Two-dimensional NH⁷⁺ at a bond length of 0.8, odd in x: a short moment bootstrap, with its complete proof

An electron moves in the xz plane around two fixed nuclei on the z axis: A, of charge 7, at z = −0.4, and B, of charge 1, at z = 0.4. Its distances are a from A and b from B. E is the lowest level that is odd in x. In atomic units, without the constant Coulomb energy between A and B,
  H = −∇²/2 + V, with V = −7/a − 1/b.
A large variational calculation gives E ≈ −12.0881 (computed), and the continuum for this symmetry starts at 0. The task is to bound E from below without a basis set, by a proof that can be checked by hand.

The configurations are |a − b| ≤ 0.8 ≤ a + b. Let c = (a² + b² − 0.64)/(2ab), the cosine of the angle between the directions to A and B. The lowest state is unique and has no nodes beyond those that its symmetry forces, so it is χ times a function of a and b, where χ = x. As ∇²χ = 0, ∇²(χf) = χΔf, where Δf = ∇²f + 2∇χ·∇f/χ. Then
  |∇a|² = 1, |∇b|² = 1, ∇a·∇b = c, Δa = 3/a, Δb = 3/b.

Let ψ be the lowest state, ⟨X⟩ the mean of X with weight |ψ|², and g = ∇ ln(ψ/χ). For any function f, ⟨f(H − E)⟩ = 0, which after integrating by parts reads
  ⟨f|g|²/2 + f(V − E) − Δf/4⟩ = 0.
For any vector field Y, integrating by parts gives
  ⟨Y·g + div Y/2⟩ = 0,
where div includes the weight |χ|², so that div(h∇v) = ∇h·∇v + hΔv. Here Y and ∇f must stay bounded near the charges, have no jumps, and grow at most like a power, so that no boundary term is left. The bootstrap keeps a few of these identities, forgets that they come from a wave function, and allows any probability distribution of the configuration and of g that satisfies them. The bound is the lowest energy of any allowed distribution. An identity that this distribution already satisfies can't improve it alone. One that it violates may not either, if other distributions tie with it. To prove a bound, add the identities with multipliers, so that f and Y become sums. Completing the square in g gives
  ⟨f(V − E) − Δf/4 + div Y/2 − |Y|²/(2f)⟩ ≤ 0, provided that f ≥ 0.
So if the function in these brackets is nowhere negative with E₀ in place of E, then (E − E₀)⟨f⟩ ≥ 0, and E ≥ E₀. “Proved” means that this was verified rigorously for all configurations by Bernstein subdivision. Proved bounds are rounded outwards. Limits are for ε → 0⁺, and a vanishing probability can still add to a mean that is large there. The distributions are rounded, so they meet even the kept identities only to within about 3% of their terms.

Each round scans a list of 18 simple identities for single additions, taking each f with its matching Y. It also looks for groups, by adding all the identities up to some degree and, if they gain, dropping the least useful in turn. It sets aside additions that gain too little, are numerically doubtful, or would make more than 9 identities in all. Of the rest it keeps the one with the largest estimate of ln(old gap/new gap)/(n + 1), even if another has a better bound. Here n is the number of identities added, and the gap is to the computed E. Any other additions shown are picked afterwards, and only if their bounds are worse and don't nearly tie. The tests on the distributions also come afterwards, and play no part in the choice.

Start with (1), (2) and (3):
  (1) f = 1: ⟨|g|²⟩/2 − 7⟨1/a⟩ − ⟨1/b⟩ − E = 0.
  (2) Y = ∇a: ⟨∇a·g⟩ + 3⟨1/a⟩/2 = 0.
  (3) Y = ∇b: ⟨∇b·g⟩ + 3⟨1/b⟩/2 = 0.
With f = 1 and Y = 4.67∇a + 0.67∇b, E ≥ −14.3 is proved.
The allowed distribution with the lowest energy is about this one (computed), which no wave function has:
  probability 1 at a = 0.5, b = 1.3 (on the axis, on the side of A), with g = −4.67∇a − 0.67∇b
  probability 2.8ε at a = 0.8 + ε, b = ε (at B), with g = −4.67∇a − 0.67∇b
  probability 1.6ε at a = ε, b = 0.8 + ε (at A), with g = −4.67∇a − 0.67∇b

Round 1. Some of the candidate identities, tested on this distribution with E = −14.3:
  (4) f = b: ⟨b|g|²⟩/2 − 3⟨1/b⟩/4 − 1 − 7⟨b/a⟩ − E⟨b⟩ = 0.
    Here the left side is 18.5 − 2.7 − 1.0 − 27.2 + 18.6 ≈ 6.2.
  (5) Y = b∇a: ⟨b∇a·g⟩ + 3⟨b/a⟩/2 + ⟨c⟩/2 = 0.
    Here the left side is −6.94 + 5.82 + 0.50 ≈ −0.62.
  (6) Y = b∇b: ⟨b∇b·g⟩ + 2 = 0.
    Here the left side is −6.94 + 2.00 ≈ −4.94.
  (7) Y = a∇a: ⟨a∇a·g⟩ + 2 = 0.
    Here the left side is −2.67 + 2.00 ≈ −0.67.
  (8) f = a: ⟨a|g|²⟩/2 − 3⟨1/a⟩/4 − 7 − ⟨a/b⟩ − E⟨a⟩ = 0.
    Here the left side is 7.13 − 2.70 − 7.00 − 2.62 + 7.15 ≈ 1.96.
  (9) Y = a∇b: ⟨a∇b·g⟩ + 3⟨a/b⟩/2 + ⟨c⟩/2 = 0.
    Here the left side is −2.67 + 3.94 + 0.50 ≈ 1.77.
Adding identities to those kept so far would give (computed):
  (4), (5), (6) and (7): E ≥ −12.22
  (7), (8) and (9): E ≥ −12.60
Keep (4), (5), (6) and (7). Leaving one of them out would give, for example (computed):
  (4), (5) and (6) alone: E ≥ −12.54
  (4), (5) and (7) alone: E ≥ −12.32
With none left out, the optimum is near f = 1 + 2.93b and Y = (3.55 − 0.363a + 15.1b)∇a + (2.2 − 0.26b)∇b.
The search goes on, and adds identities in two more rounds. A short proof is then sought for each round in turn, from the last back, and this is the latest round that gives one. The best bound proved along the way, by Bernstein subdivision, is E ≥ −12.162, with f = 1 − 0.6a + 0.747b + 0.014ab and Y = (3.962 − 2.87a + 4b)∇a + (0.734 − 0.17b)∇b.

No short proof is found for E₀ = −12.23 or −12.27, so settle for E₀ = −12.3. Try larger and larger scales for the multipliers, rounding them to whole numbers one at a time and optimizing the rest again. The shortest proof found has f = 12 + 28b and Y = (44 − 4a + 146b)∇a + (23 − 4b)∇b. Then
  Δf = 84/b
  div Y = 132/a + 69/b − 32 + 438b/a + 146c
  |Y|² = (44 − 4a + 146b)² + (23 − 4b)² + 2c(23 − 4b)(44 − 4a + 146b)
  U = f(V − E₀) − Δf/4 + div Y/2 = −18/a + 1.5/b + 103.6 + 23b/a + 344.4b + 73c
No term of f is negative, so it remains to show that 2fU ≥ |Y|². Multiply by D = 25ab, which is positive:
  2DU = −1168 + 75a − 900b + 1825a² + 5180ab + 2975b² + 17220ab²
  D|Y|² = −16192 + 1472a − 50912b + 25300a² + 61369ab + 34644b² − 2300a³ + 70750a²b + 314300ab² + 79550b³ + 800a³b − 43800a²b² + 533700ab³ − 14600b⁴
  N = D(2fU − |Y|²) = 2176 − 572a + 7408b − 3400a² + 2891ab − 24144b² + 2300a³ − 19650a²b + 37380ab² + 3750b³ − 800a³b + 43800a²b² − 51540ab³ + 14600b⁴
Put a = 4/5 − 4v/5 + w and b = 4v/5 + w, with 0 ≤ v ≤ 1 and w ≥ 0. Then
  N = 720 − 1335.04v − 4860.8w + 42238.08v² + 50675.2vw + 5827w² − 86431.744v³ − 122519.04v²w + 7747.2vw² + 50708w³ + 45359.104v⁴ + 81858.56v³w − 34464vw³ + 6060w⁴
Rounding each coefficient down gives N ≥ 10Q, where
  Q = 72 − 134v − 487w + 4220v² + 5060vw + 582w² − 8650v³ − 12300v²w + 774vw² + 5070w³ + 4530v⁴ + 8180v³w − 3450vw³ + 606w⁴
    = 26v³(11 − 12v)² + 2(1 − 6w)²(1 − v)(27 + 65w + 5v²) + 70v²(1 − 5w)²(1 − v³) + 2v(1 − v)²(167v + 469w² + 588v²w + 1000v²w²) + 2v(1 − v)³(9115v + 5686w + 2475vw²)/5 + 2(1 − v)²(1 − v²)(25v + 76w + 5821vw + 490w² + 1530vw²)/5 + 18(1 − v)⁵ + 3w/5 + 2w² + 390w³ + 12v⁴ + 1230vw³ + 606w⁴ + 2262v⁵w/5 + 2v⁴w² + 1352v⁵w²
In the final forms, every term is a product of squares and of factors that are nonnegative in the allowed ranges, so N ≥ 0 everywhere, and E ≥ −12.3.